Boundary terms in a cluster bound for the two-orbital Kanamori model on the zigzag ladder at n = 8/5

Spin-½ electrons move on an infinite one-dimensional lattice. Each site i also has a second orbital, labelled i′. The bonds are of two types:
  α (first neighbours): j–(j+1), with t = 1, t′ = 0.5
  β (second neighbours): j–(j+2), with t = 0.8, t′ = 0.4
Each site has four bonds.

  H = Σ_bonds [−t T_ij − t′ T_i′j′] + Σ_sites [U d_i + U₂ d_i′ + ε′ n_i′ + U′ n_i n_i′ − J_H(2 S_i·S_i′ + (1/2) n_i n_i′ − P_ii′)],

with T_ij = Σ_σ (c†_iσ c_jσ + h.c.), n_i = n_i↑ + n_i↓, d_i = n_i↑ n_i↓, S_i the spin at i and P_ij = c†_i↑ c†_i↓ c_j↓ c_j↑ + h.c. Here U = 4, U₂ = 4, ε′ = 2, U′ = 2 and J_H = 1. There are n = 8/5 electrons per site, and e is the ground-state energy per site.

Take 3 consecutive sites, numbered 1 to 3. Which equalities between the means of equivalent operators raise its lower bound on e most, starting from equal weights?

Bounds are rounded outwards (lower ones down, upper ones up). Gaps and percentages come from the printed numbers.

Averaging a ground state over the lattice's symmetries keeps its energy and gives equivalent terms equal means. So if a cluster operator h has the same total coefficient, for each type of term, as one cell of H − μ Σ (n_i + n_i′), then e − 1.6μ = ⟨h⟩, which is at least the lowest level λ of h over all sectors of particle number and Sᶻ. Each bound has its own best μ, and a cluster's means refer to a mixture of the lowest states of h with the right density. The cluster has the bonds α 12 23, β 13. Equal weights give
  h = −0.5(T_12 + T_23) − 0.25(T_1′2′ + T_2′3′) − 0.8 T_13 − 0.4 T_1′3′ + (4/3)(d_1 + d_1′ + d_2 + d_2′ + d_3 + d_3′) + 0.5(n_1 n_1′ + n_2 n_2′ + n_3 n_3′) − (2/3)(S_1·S_1′ + S_2·S_2′ + S_3·S_3′) + (1/3)(P_11′ + P_22′ + P_33′) + (2/3)(n_1′ + n_2′ + n_3′) − μ[(1/3)(n_1 + n_1′ + n_2 + n_2′ + n_3 + n_3′)],
and e ≥ −0.2484 at μ ≈ 3.08. The largest sector has 400 states. Some of the means that should agree are (uncertified)
  d_1 0.128, d_2 0.110;
  d_1′ 0.052, d_2′ 0.024;
  S_1·S_1′ 0.048, S_2·S_2′ 0.081;
  n_1′ 0.703, n_2′ 0.594;
  n_1 0.893, n_2 1.015.

Upper bounds come from trial states. Uncorrelated sites, filled at random so as to minimize just the on-site terms, have energy 1.8. A Hartree–Fock state in a tripled cell (local spins up to 0.41 per orbital, hardly any net spin) gives e ≤ 0.9661. Matrix-product states of bond dimension 16, 40 and 100 give e ≤ 0.8864, 0.8069 and 0.7778. A gap is the distance from a lower bound to 0.7778, relative to the energy 1.8 − 0.7778 = 1.0222 gained over the uncorrelated sites.

If operators F and G are equivalent in the lattice, a multiple of F − G may be added to h, and the best one forces ⟨F⟩ = ⟨G⟩. Below, operators are averaged over the permutations generated by (1 3). We write X_ij = Σ_σ (c†_iσ c_jσ + h.c.) n_i,−σ and S_ij = ½ c†_i σ c_j + h.c. (σ being the Pauli matrices). For the five types of operator whose means disagree most, among simple ones on up to three orbitals, imposing just the most violated relation gives
  n_1′ n_2 − n_1 n_2′, with mean 0.189: e ≥ −0.2372;
  X_21 − X_12, with mean 0.170: e ≥ −0.1935;
  n_2 T_1′2′ − n_1 T_1′2′, with mean 0.144: e ≥ −0.2280;
  n_2 − n_1, with mean 0.122: e ≥ −0.2261;
  n_1′ − n_2′, with mean 0.109: e ≥ −0.2443.
Each step below makes such trials and keeps the best, reoptimizing all coefficients.
step | F | G | ⟨F⟩, ⟨G⟩ before | both after | lower bound | its rise as a share of the starting gap
1 | X_21 | X_12 | 0.420, 0.250 | 0.274 | −0.1935 | 5.3%
2 | n_2 d_1 | n_1 d_2 | 0.111, 0.024 | 0.099 | −0.1634 | 2.9%
3 | n_1′ n_2 | n_1 n_2′ | 0.709, 0.554 | 0.649 | −0.1543 | 0.9%
4 | S_1·S_2′ | S_1′·S_2 | −0.008, −0.059 | −0.031 | −0.1404 | 1.4%
5 | n_2′ | n_1′ | 0.689, 0.657 | 0.667 | −0.1362 | 0.4%
6 | X_1′2′ | X_2′1′ | 0.308, 0.265 | 0.292 | −0.1345 | 0.2%
7 | n_1′ d_1 | n_2′ d_2 | 0.067, 0.054 | 0.065 | −0.1327 | 0.2%
8 | S_1·S_1′2′ | S_2·S_1′2′ | 0.046, 0.031 | 0.037 | −0.1311 | 0.2%
9 | n_2 T_1′2′ | n_1 T_1′2′ | 1.050, 1.032 | 1.041 | −0.1304 | 0.1%

At step 4 the largest mismatch, 0.064 between n_2 n_2′ and n_1 n_1′, would have gained 0.0036, against 0.0139 for the one kept. Steps 1, 2, 3, 4, 6, 7, 8 and 9 bring in operators that h did not contain. Rounded to three decimals, the final certificate, at μ = 3.823, adds to h
  0.193(X_21 − X_12) + 0.637(n_2 d_1 − n_1 d_2) + 0.214(n_1′ n_2 − n_1 n_2′) + 0.524(S_1·S_2′ − S_1′·S_2) + 0.227(n_2′ − n_1′) + 0.122(X_1′2′ − X_2′1′) + 0.404(n_1′ d_1 − n_2′ d_2) + 0.215(S_1·S_1′2′ − S_2·S_1′2′) + 0.086(n_2 T_1′2′ − n_1 T_1′2′).
With 0, 1, 2, … electrons the lowest levels are about 0.00, −2.49, −4.65, −5.60, −6.247, −6.247, −6.248, −5.91, −4.94, −3.47, −1.85, 0.28, 2.71. The proved minimum gives e ≥ −6.2476 + 3.823 × 1.6 = −0.1308. A separate certificate, not shown, has less rounded coefficients, and its own minimum over all particle numbers gives −0.1304.

Optimizing the weights of H's terms imposes 7 relations and gives −0.1644. Whole families (on any orbitals, primed or not), with Y_ij = Σ_σ (c†_iσ c_jσ + h.c.)(n_i,−σ − n_j,−σ)² and R_kij = c†_k↑ c†_k↓ (c_i↓ c_j↑ + c_j↓ c_i↑) + h.c., add to that:
family | more relations | lower bound | share of that gap closed
+ X_ij | 6 | −0.1406 | 2.5%
+ n_i d_j | 6 | −0.1463 | 1.9%
+ n_k S_i·S_j | 6 | −0.1489 | 1.6%
+ S_i·S_j | 1 | −0.1505 | 1.5%
+ S_k·S_ij | 6 | −0.1538 | 1.1%
+ d_k S_i·S_j | 6 | −0.1604 | 0.4%
+ n_k T_ij | 6 | −0.1629 | 0.2%
+ d_k T_ij | 6 | −0.1635 | 0.1%
+ the families on up to two orbitals together | 21 | −0.1306 | 3.6%
+ the families on up to three orbitals together | 59 | −0.1199 | 4.7%
The single families' largest mismatches at the optimized weights are X_21 0.365 against X_12 0.243; n_2 d_1 0.082 against n_1 d_2 0.057; n_2 S_1·S_2′ −0.001 against n_1 S_1′·S_2 −0.031; S_1·S_2′ −0.004 against S_1′·S_2 −0.037; S_1′·S_12 0.009 against S_2′·S_12 −0.017; d_1 S_2·S_2′ 0.007 against d_2 S_1·S_1′ 0.003; n_1′ T_12 0.405 against n_2′ T_12 0.381; d_2 T_1′2′ 0.121 against d_1 T_1′2′ 0.114.
The families n_i n_j, d_i d_j, R_kij, P_ij, n_k n_i n_j, T_ij and Y_ij, with 16 relations in all, gain next to nothing alone and have no row. The last row took 3 s from a warm start, and the nine chosen relations reach 92% of its gain over their starting point.

The gap 0.8977 of the best bound splits among the terms of H by the difference of their uncertified means:
term | coefficient per site | mean in the bound | in the best trial state | part of the gap
d_i | 4 | 0.1248 | 0.1043 | −0.082
d_i′ | 4 | 0.0411 | 0.0190 | −0.088
n_i n_i′ | 1.5 | 0.5800 | 0.5652 | −0.022
S_i·S_i′ | −2 | 0.0562 | 0.0910 | −0.070
P_ii′ | 1 | −0.0184 | −0.0170 | 0.001
n_i′ | 2 | 0.6667 | 0.6008 | −0.132
T_ij on α bonds | −1 | 0.7310 | 0.7327 | −0.002
T_i′j′ on α bonds | −0.5 | 1.1434 | 0.7774 | 0.183
T_ij on β bonds | −0.8 | 1.3629 | 0.3160 | 0.838
T_i′j′ on β bonds | −0.4 | 1.1584 | 0.4791 | 0.272

Result: −0.1199 ≤ e ≤ 0.7778, a gap of 88%. The lower bound comes from adding the families on up to three orbitals together, by a separate certificate that is not shown. The best mean-field energy found, 0.9661, is too high by 0.1883 to 1.0860.